B₂⁸⁺ at a bond length of 0.5, lowest ³Σu⁺ state: a two-sided bound from Temple's inequality, with a James–Coolidge function

Electrons 1 and 2 move around two fixed nuclei on the z axis: A, of charge 5, at z = −0.25, and B, of charge 5, at z = 0.25. Electron 1's distances from them are a₁ and b₁, electron 2's are a₂ and b₂, u is the distance between the electrons, and ∇ acts on the coordinates of both. E is the lowest level that is unchanged by rotations about the axis and by reflections in planes through it, is odd in z, and is antisymmetric in 1 and 2. In atomic units, without the constant Coulomb energy between A and B,
  H = −∇²/2 + V, with V = −5/a₁ − 5/a₂ − 5/b₁ − 5/b₂ + 1/u.
The task is to bound E from both sides, without a basis set. Proved bounds are rounded outwards at each step, starting from unrounded values, and the window comes from the printed bounds.

Use the prolate spheroidal coordinates λ₁ = (a₁ + b₁)/0.5 and μ₁ = (a₁ − b₁)/0.5, let p₁ = λ₁² − μ₁², and likewise for electron 2, so that V = 1/u − 40λ₁/p₁ − 40λ₂/p₂. The state is a function of λ₁, μ₁, λ₂, μ₂ and u that is antisymmetric in 1 and 2, and odd when μ₁ and μ₂ both change sign. With Δ = ∇²,
  |∇λ₁|² = 16(λ₁² − 1)/p₁, |∇μ₁|² = 16(1 − μ₁²)/p₁, |∇u|² = 2, Δλ₁ = 32λ₁/p₁, Δμ₁ = −32μ₁/p₁, Δu = 4/u,
  ∇λ₁·∇u = (λ₁(p₁ − λ₂² − μ₂² + 16u²) + 2λ₂μ₁μ₂)/(2up₁),
  ∇μ₁·∇u = −(μ₁(−p₁ − λ₂² − μ₂² + 16u²) + 2λ₁λ₂μ₂)/(2up₁),
and likewise with 1 and 2 exchanged. The other products of gradients are 0.

Let E₁ be the next level among states of this form. On these states (H − E)(H − E₁) ≥ 0, as no level lies between. For a trial state with mean ⟨H⟩ < E₁ and variance σ² = ⟨H²⟩ − ⟨H⟩², that gives
  ⟨H⟩ − σ²/(E₁ − ⟨H⟩) ≤ E ≤ ⟨H⟩ (Temple's inequality).
E₁ may be replaced by a proved lower bound that is still above ⟨H⟩, but not by a variational estimate, which is too high. So first bound E₁ from below.

Leaving out the repulsion can only lower each level, and leaves sums of two orbital energies. The two orbitals have opposite angular momenta about the axis, and a larger angular momentum costs more. The lowest such state of this form is 1σg1σu, and every other is at least as high as 1σg2σu, 2σg1σu or 1πu1πg.

To bound the orbital energies from below, let T = (k² − ∇²)/2 for one electron, and let −U be its attraction to the nuclei. By the Birman–Schwinger principle, it has as many levels below −k²/2 as kT⁻¹U has eigenvalues above k. For one nucleus of charge Z, that operator's eigenvalues are Z/n, and its eigenfunctions are the Sturmians of shell n, which are hydrogen-like orbitals that all have the exponent k. Keep the shells n ≤ N on each nucleus, and raise its other eigenvalues to Z/(N + 1). The result is the constant 10/(N + 1) plus an operator of finite rank, whose eigenvalues come from the Sturmians' overlaps, such as (1 + kR) exp(−kR) for two 1s Sturmians a distance R apart. Solving for k, separately for each parity in x, y and z, gives these lower bounds:
  orbital | N = 1 | N = 2 | N = 3
  1σg | −30.06 | −26.18 | −25.39
  2σg | −12.51 | −9.66 | −8.85
  1σu | −25.81 | −19.92 | −18.40
  1πu | −12.51 | −10.54 | −10.27
  2σu | −12.51 | −8.24 | −7.16
  1πg | −12.51 | −6.62 | −5.88
Those for N = 3 were verified in interval arithmetic. They give −32.55 for 1σg2σu, −27.25 for 2σg1σu and −16.15 for 1πu1πg, which proves E₁ ≥ −32.55.

Now take ψ = P exp(−S), with P a polynomial and S = α(λ₁ + λ₂). Then
  Hψ = (WP + ∇S·∇P − ΔP/2) exp(−S), with W = V + ΔS/2 − |∇S|²/2.
If every term of P has a factor 1 + u/2 or u², the term P/u cancels from Hψ, which simplifies the integrals, though a triplet's exact cusp would need 1 + u/4. The variance is the mean square of Hψ/ψ − ⟨H⟩, the deviation of the local energy. The tables of regions show where that is large, but do not steer the search. Each round screens the unused terms in a fixed list of 48, with rough integrals and exponents. It shortlists the three that look best and, at random, up to three that look poorer, optimizes these more accurately, and keeps whichever gives the least σ². From round 4 on, it also keeps the runner-up, not counting near-ties, if that cuts σ² by a further 12% or so. For each state that is kept, P is optimized again after S is rounded. These rounds are only computed, and the last state is then treated rigorously.

Start with S = 1.4(λ₁ + λ₂) and P = (1 + u/2)(μ₁ − μ₂).
Then ⟨H⟩ ≈ −39.20 and σ² ≈ 70. Temple's correction is about 70/6.7 ≈ 10.

Round 1. Of five regions, which may overlap, these have the largest shares of the variance:
  region | probability | share of σ² | mean deviation there
  an electron within 0.1 of a nucleus | 16% | 70% | −6
  μ₁μ₂ > 0.4 | 1% | 24% | 2
  μ₁μ₂ < −0.4 | 36% | 47% | −5
With the parameters that minimize σ² for each shortlisted term:
  term | its coefficient | ⟨H⟩ | σ²
  (1 + u/2)(λ₂μ₁³μ₂² − λ₁μ₁²μ₂³) | 0.21 | −39.45 | 56.8
  (1 + u/2)(λ₂²μ₁³ − λ₁²μ₂³) | 0.024 | −39.14 | 65.7
  (1 + u/2)(λ₁μ₁³μ₂² − λ₂μ₁²μ₂³) | 0.44 | −39.79 | 33.2
  (1 + u/2)(μ₁²μ₂ − μ₁μ₂²) | −0.77 | −39.71 | 25.5
One more, within 2% of the best, is left out of the table.
Keep (1 + u/2)(μ₁²μ₂ − μ₁μ₂²). Rounded, S = 1.4(λ₁ + λ₂) and P = (1 + u/2)(μ₁ − μ₂ − 0.8(μ₁²μ₂ − μ₁μ₂²)).
Then ⟨H⟩ ≈ −39.68 and σ² ≈ 26. Temple's correction is about 26/7.1 ≈ 3.7.

Round 2. Of five regions, which may overlap, these have the largest shares of the variance:
  region | probability | share of σ² | mean deviation there
  an electron within 0.1 of a nucleus | 18% | 30% | −1
  an electron over 0.5 from both nuclei | 15% | 15% | 2
  μ₁μ₂ > 0.4 | under 0.5% | 24% | −31
With the parameters that minimize σ² for each shortlisted term:
  term | its coefficient | ⟨H⟩ | σ²
  (1 + u/2)(λ₂μ₁ − λ₁μ₂) | −0.25 | −40.08 | 16.5
  (1 + u/2)(λ₁μ₁³ − λ₂μ₂³) | 0.22 | −39.99 | 13.5
  u²(μ₁⁴μ₂ − μ₁μ₂⁴) | −0.53 | −39.72 | 22.4
  (1 + u/2)(λ₁²μ₁³ − λ₂²μ₂³) | 0.16 | −40.08 | 13.0
Keep (1 + u/2)(λ₁²μ₁³ − λ₂²μ₂³). Rounded, S = 1.5(λ₁ + λ₂) and P = (1 + u/2)(μ₁ − μ₂ − 0.9(μ₁²μ₂ − μ₁μ₂²) + 0.15(λ₁²μ₁³ − λ₂²μ₂³)).
Then ⟨H⟩ ≈ −40.05 and σ² ≈ 13. Temple's correction is about 13/7.5 ≈ 1.7.

Round 3. Of five regions, which may overlap, these have the largest shares of the variance:
  region | probability | share of σ² | mean deviation there
  an electron within 0.1 of a nucleus | 18% | 37% | within ±0.5
  an electron over 0.5 from both nuclei | 16% | 21% | 1.2
  μ₁μ₂ > 0.4 | 1% | 27% | −6
With the parameters that minimize σ² for each shortlisted term:
  term | its coefficient | ⟨H⟩ | σ²
  (1 + u/2)(λ₁μ₁ − λ₂μ₂) | 0.47 | −40.24 | 8.97
  (1 + u/2)(λ₂²μ₁²μ₂ − λ₁²μ₁μ₂²) | −0.11 | −40.15 | 9.41
  (1 + u/2)(λ₂μ₁²μ₂ − λ₁μ₁μ₂²) | −0.41 | −40.18 | 8.67
  (1 + u/2)(λ₁μ₁³ − λ₂μ₂³) | 0.10 | −40.07 | 12.5
Keep (1 + u/2)(λ₂μ₁²μ₂ − λ₁μ₁μ₂²). Rounded, S = 1.6(λ₁ + λ₂) and P = (1 + u/2)(μ₁ − μ₂ − 0.2(μ₁²μ₂ − μ₁μ₂²) + 0.2(λ₁²μ₁³ − λ₂²μ₂³) − 0.4(λ₂μ₁²μ₂ − λ₁μ₁μ₂²)).
Then ⟨H⟩ ≈ −40.18 and σ² ≈ 8.9. Temple's correction is about 8.9/7.6 ≈ 1.2.

Round 4. Of five regions, which may overlap, these have the largest shares of the variance:
  region | probability | share of σ² | mean deviation there
  an electron within 0.1 of a nucleus | 19% | 31% | 0.6
  an electron over 0.5 from both nuclei | 15% | 20% | 0.5
  μ₁μ₂ < −0.4 | 49% | 23% | 0.5
With the parameters that minimize σ² for each shortlisted term:
  term | its coefficient | ⟨H⟩ | σ²
  (1 + u/2)(μ₁³ − μ₂³) | no gain (meaning under about 1%)
  (1 + u/2)(λ₁μ₁ − λ₂μ₂) | 0.39 | −40.29 | 5.23
  (1 + u/2)(λ₁²μ₁ − λ₂²μ₂) | 0.12 | −40.28 | 5.64
  (1 + u/2)(λ₁²λ₂μ₁ − λ₁λ₂²μ₂) | 0.14 | −40.29 | 5.75
Keep (1 + u/2)(λ₁μ₁ − λ₂μ₂). Rounded, S = 1.67(λ₁ + λ₂) and P = (1 + u/2)(μ₁ − μ₂ − 0.4(μ₁²μ₂ − μ₁μ₂²) + 0.2(λ₁²μ₁³ − λ₂²μ₂³) − 0.5(λ₂μ₁²μ₂ − λ₁μ₁μ₂²) + 0.4(λ₁μ₁ − λ₂μ₂)).
Then ⟨H⟩ ≈ −40.29 and σ² ≈ 5.4. Temple's correction is about 5.4/7.7 ≈ 0.70.

Round 5. Of five regions, which may overlap, these have the largest shares of the variance:
  region | probability | share of σ² | mean deviation there
  an electron within 0.1 of a nucleus | 19% | 43% | −0.1
  an electron over 0.5 from both nuclei | 13% | 14% | −0.4
  μ₁μ₂ < −0.4 | 47% | 41% | 0.1
With the parameters that minimize σ² for each shortlisted term:
  term | its coefficient | ⟨H⟩ | σ²
  (1 + u/2)(λ₁μ₁³ − λ₂μ₂³) | 0.50 | −40.31 | 2.89
  (1 + u/2)(μ₁³ − μ₂³) | 0.46 | −40.33 | 2.55
  u²(λ₂μ₁ − λ₁μ₂) | no gain
  (1 + u/2)(μ₁³μ₂² − μ₁²μ₂³) | 0.37 | −40.31 | 3.15
  (1 + u/2)(λ₁²μ₁²μ₂ − λ₂²μ₁μ₂²) | no gain
  u²(λ₁²μ₁ − λ₂²μ₂) | −0.054 | −40.29 | 5.12
Keep (1 + u/2)(μ₁³ − μ₂³). Rounded, S = 1.65(λ₁ + λ₂) and P = (1 + u/2)(μ₁ − μ₂ − 0.7(μ₁²μ₂ − μ₁μ₂²) + 0.09(λ₁²μ₁³ − λ₂²μ₂³) − 0.9(λ₂μ₁²μ₂ − λ₁μ₁μ₂²) + 1.2(λ₁μ₁ − λ₂μ₂) + 0.5(μ₁³ − μ₂³)).
Then ⟨H⟩ ≈ −40.33 and σ² ≈ 2.6. Temple's correction is about 2.6/7.8 ≈ 0.33.

Round 6. With the parameters that minimize σ² for each shortlisted term:
  term | its coefficient | ⟨H⟩ | σ²
  (1 + u/2)(λ₂μ₁⁴μ₂ − λ₁μ₁μ₂⁴) | −0.18 | −40.33 | 1.65
  (1 + u/2)(λ₂³μ₁ − λ₁³μ₂) | −0.0084 | −40.33 | 2.50
  u²(μ₁⁴μ₂ − μ₁μ₂⁴) | −1.1 | −40.33 | 1.50
  u³(μ₁²μ₂ − μ₁μ₂²) | −0.92 | −40.32 | 2.30
  u²(λ₂²μ₁ − λ₁²μ₂) | −0.065 | −40.33 | 2.43
  (1 + u/2)(μ₁⁴μ₂³ − μ₁³μ₂⁴) | −0.34 | −40.34 | 1.33
Keep (1 + u/2)(μ₁⁴μ₂³ − μ₁³μ₂⁴). Rounded, S = 1.64(λ₁ + λ₂) and P = (1 + u/2)(μ₁ − μ₂ − 0.4(μ₁²μ₂ − μ₁μ₂²) + 0.1(λ₁²μ₁³ − λ₂²μ₂³) − 0.8(λ₂μ₁²μ₂ − λ₁μ₁μ₂²) + λ₁μ₁ − λ₂μ₂ + 0.35(μ₁³ − μ₂³) − 0.3(μ₁⁴μ₂³ − μ₁³μ₂⁴)).
Then ⟨H⟩ ≈ −40.34 and σ² ≈ 1.4. Temple's correction is about 1.4/7.8 ≈ 0.18.

Round 7. Of five regions, which may overlap, these have the largest shares of the variance:
  region | probability | share of σ² | mean deviation there
  an electron within 0.1 of a nucleus | 18% | 23% | within ±0.05
  an electron over 0.5 from both nuclei | 13% | 18% | within ±0.05
  μ₁μ₂ < −0.4 | 47% | 20% | 0.2
With the parameters that minimize σ² for each shortlisted term:
  term | its coefficient | ⟨H⟩ | σ²
  (1 + u/2)(λ₁λ₂μ₁ − λ₁λ₂μ₂) | no gain
  u³(μ₁ − μ₂) | −0.82 | −40.350 | 0.907
  u²(μ₁ − μ₂) | −1.1 | −40.355 | 0.591
  (1 + u/2)(λ₂μ₁³μ₂² − λ₁μ₁²μ₂³) | no gain
  u³(μ₁²μ₂ − μ₁μ₂²) | 0.32 | −40.339 | 1.29
  u²(λ₁μ₁ − λ₂μ₂) | −0.46 | −40.347 | 0.869
Keep u²(μ₁ − μ₂). Rounded, S = 1.59(λ₁ + λ₂) and P = (1 + u/2)(μ₁ − μ₂ − 0.6(μ₁²μ₂ − μ₁μ₂²) + 0.07(λ₁²μ₁³ − λ₂²μ₂³) − 0.7(λ₂μ₁²μ₂ − λ₁μ₁μ₂²) + 0.97(λ₁μ₁ − λ₂μ₂) + 0.4(μ₁³ − μ₂³) − 0.3(μ₁⁴μ₂³ − μ₁³μ₂⁴)) − u²(μ₁ − μ₂).
Then ⟨H⟩ ≈ −40.354 and σ² ≈ 0.61. Temple's correction is about 0.61/7.8 ≈ 0.078.

Round 8. With the parameters that minimize σ² for each shortlisted term:
  term | its coefficient | ⟨H⟩ | σ²
  (1 + u/2)(λ₁μ₁⁴μ₂ − λ₂μ₁μ₂⁴) | −0.079 | −40.353 | 0.521
  (1 + u/2)(μ₁⁴μ₂ − μ₁μ₂⁴) | −0.12 | −40.355 | 0.469
  (1 + u/2)(λ₁²μ₁ − λ₂²μ₂) | no gain
  (1 + u/2)(λ₂μ₁⁴μ₂ − λ₁μ₁μ₂⁴) | −0.078 | −40.355 | 0.446
Keep (1 + u/2)(λ₂μ₁⁴μ₂ − λ₁μ₁μ₂⁴). Rounded, S = 1.58(λ₁ + λ₂) and P = (1 + u/2)(μ₁ − μ₂ − 0.6(μ₁²μ₂ − μ₁μ₂²) + 0.066(λ₁²μ₁³ − λ₂²μ₂³) − 0.63(λ₂μ₁²μ₂ − λ₁μ₁μ₂²) + 0.97(λ₁μ₁ − λ₂μ₂) + 0.41(μ₁³ − μ₂³) − 0.22(μ₁⁴μ₂³ − μ₁³μ₂⁴) − 0.08(λ₂μ₁⁴μ₂ − λ₁μ₁μ₂⁴)) − 1.1u²(μ₁ − μ₂).
Then ⟨H⟩ ≈ −40.355 and σ² ≈ 0.46. Temple's correction is about 0.46/7.8 ≈ 0.059.

Round 9. Of five regions, which may overlap, these have the largest shares of the variance:
  region | probability | share of σ² | mean deviation there
  an electron within 0.1 of a nucleus | 18% | 28% | −0.1
  an electron over 0.5 from both nuclei | 14% | 25% | within ±0.05
  μ₁μ₂ > 0.4 | 1% | 37% | −2.1
With the parameters that minimize σ² for each shortlisted term:
  term | its coefficient | ⟨H⟩ | σ²
  (1 + u/2)(λ₁μ₁³μ₂² − λ₂μ₁²μ₂³) | 0.15 | −40.356 | 0.363
  u²(λ₂²μ₁ − λ₁²μ₂) | 0.015 | −40.355 | 0.438
  u²(λ₁μ₁³ − λ₂μ₂³) | −0.15 | −40.357 | 0.412
  u³(λ₁μ₁ − λ₂μ₂) | no gain
  (1 + u/2)(μ₁³μ₂² − μ₁²μ₂³) | 0.17 | −40.356 | 0.385
  u³(μ₁²μ₂ − μ₁μ₂²) | no gain
Keep (1 + u/2)(λ₁μ₁³μ₂² − λ₂μ₁²μ₂³). Rounded, S = 1.58(λ₁ + λ₂) and P = (1 + u/2)(μ₁ − μ₂ − 0.74(μ₁²μ₂ − μ₁μ₂²) + 0.06(λ₁²μ₁³ − λ₂²μ₂³) − 0.5(λ₂μ₁²μ₂ − λ₁μ₁μ₂²) + λ₁μ₁ − λ₂μ₂ + 0.4(μ₁³ − μ₂³) − 0.08(μ₁⁴μ₂³ − μ₁³μ₂⁴) − 0.12(λ₂μ₁⁴μ₂ − λ₁μ₁μ₂⁴) + 0.15(λ₁μ₁³μ₂² − λ₂μ₁²μ₂³)) − 1.1u²(μ₁ − μ₂).
Then ⟨H⟩ ≈ −40.355 and σ² ≈ 0.37. Temple's correction is about 0.37/7.8 ≈ 0.047.

Round 10. With the parameters that minimize σ² for each shortlisted term:
  term | its coefficient | ⟨H⟩ | σ²
  u²(λ₂μ₁²μ₂ − λ₁μ₁μ₂²) | 0.18 | −40.357 | 0.317
  u³(μ₁ − μ₂) | no gain
  (1 + u/2)(μ₁³μ₂² − μ₁²μ₂³) | no gain
  (1 + u/2)(λ₁²λ₂μ₁ − λ₁λ₂²μ₂) | 0.0059 | −40.356 | 0.359
Two more, within 2% of the best, are left out of the table.
Keep u²(λ₂μ₁²μ₂ − λ₁μ₁μ₂²). Rounded, S = 1.57(λ₁ + λ₂) and P = (1 + u/2)(μ₁ − μ₂ − 0.65(μ₁²μ₂ − μ₁μ₂²) + 0.06(λ₁²μ₁³ − λ₂²μ₂³) − 0.54(λ₂μ₁²μ₂ − λ₁μ₁μ₂²) + 0.93(λ₁μ₁ − λ₂μ₂) + 0.4(μ₁³ − μ₂³) − 0.07(μ₁⁴μ₂³ − μ₁³μ₂⁴) − 0.12(λ₂μ₁⁴μ₂ − λ₁μ₁μ₂⁴) + 0.2(λ₁μ₁³μ₂² − λ₂μ₁²μ₂³)) − 1.1u²(μ₁ − μ₂) + 0.2u²(λ₂μ₁²μ₂ − λ₁μ₁μ₂²).
Then ⟨H⟩ ≈ −40.356 and σ² ≈ 0.32. Temple's correction is about 0.32/7.8 ≈ 0.041.

Round 11. Of five regions, which may overlap, these have the largest shares of the variance:
  region | probability | share of σ² | mean deviation there
  an electron within 0.1 of a nucleus | 18% | 22% | 0.1
  an electron over 0.5 from both nuclei | 13% | 34% | −0.1
  μ₁μ₂ > 0.4 | 1% | 32% | −1.1
With the parameters that minimize σ² for each shortlisted term:
  term | its coefficient | ⟨H⟩ | σ²
  u²(λ₂μ₁ − λ₁μ₂) | 0.13 | −40.356 | 0.295
  u³(μ₁ − μ₂) | 0.35 | −40.357 | 0.293
  (1 + u/2)(λ₂²μ₁²μ₂ − λ₁²μ₁μ₂²) | −0.075 | −40.358 | 0.285
  u²(λ₁λ₂μ₁ − λ₁λ₂μ₂) | no gain
Keep (1 + u/2)(λ₂²μ₁²μ₂ − λ₁²μ₁μ₂²). Rounded, S = 1.57(λ₁ + λ₂) and P = (1 + u/2)(μ₁ − μ₂ − 0.8(μ₁²μ₂ − μ₁μ₂²) + 0.06(λ₁²μ₁³ − λ₂²μ₂³) − 0.32(λ₂μ₁²μ₂ − λ₁μ₁μ₂²) + 0.95(λ₁μ₁ − λ₂μ₂) + 0.4(μ₁³ − μ₂³) − 0.06(μ₁⁴μ₂³ − μ₁³μ₂⁴) − 0.13(λ₂μ₁⁴μ₂ − λ₁μ₁μ₂⁴) + 0.2(λ₁μ₁³μ₂² − λ₂μ₁²μ₂³) − 0.08(λ₂²μ₁²μ₂ − λ₁²μ₁μ₂²)) − u²(μ₁ − μ₂) + 0.28u²(λ₂μ₁²μ₂ − λ₁μ₁μ₂²).
Then ⟨H⟩ ≈ −40.358 and σ² ≈ 0.29. Temple's correction is about 0.29/7.8 ≈ 0.037.
One more round still finds a gain, but only 11 rounds were planned, so stop here.

For the last state kept, Neumann's expansion of 1/u reduces the integrals to one dimension, where they were enclosed in interval arithmetic. One term of (Hψ)² has a factor 1/u², which that expansion can't treat. It is the square of a vector's component along the line between the electrons, and where they are close it was bounded by the whole vector's square, which adds a little to the variance. The result is ⟨H⟩ ≈ −40.35803 and σ² ≤ 0.305. Temple's correction is at most 0.305/7.80 ≤ 0.0392, which proves −40.3973 ≤ E ≤ −40.3580, a window of 0.039.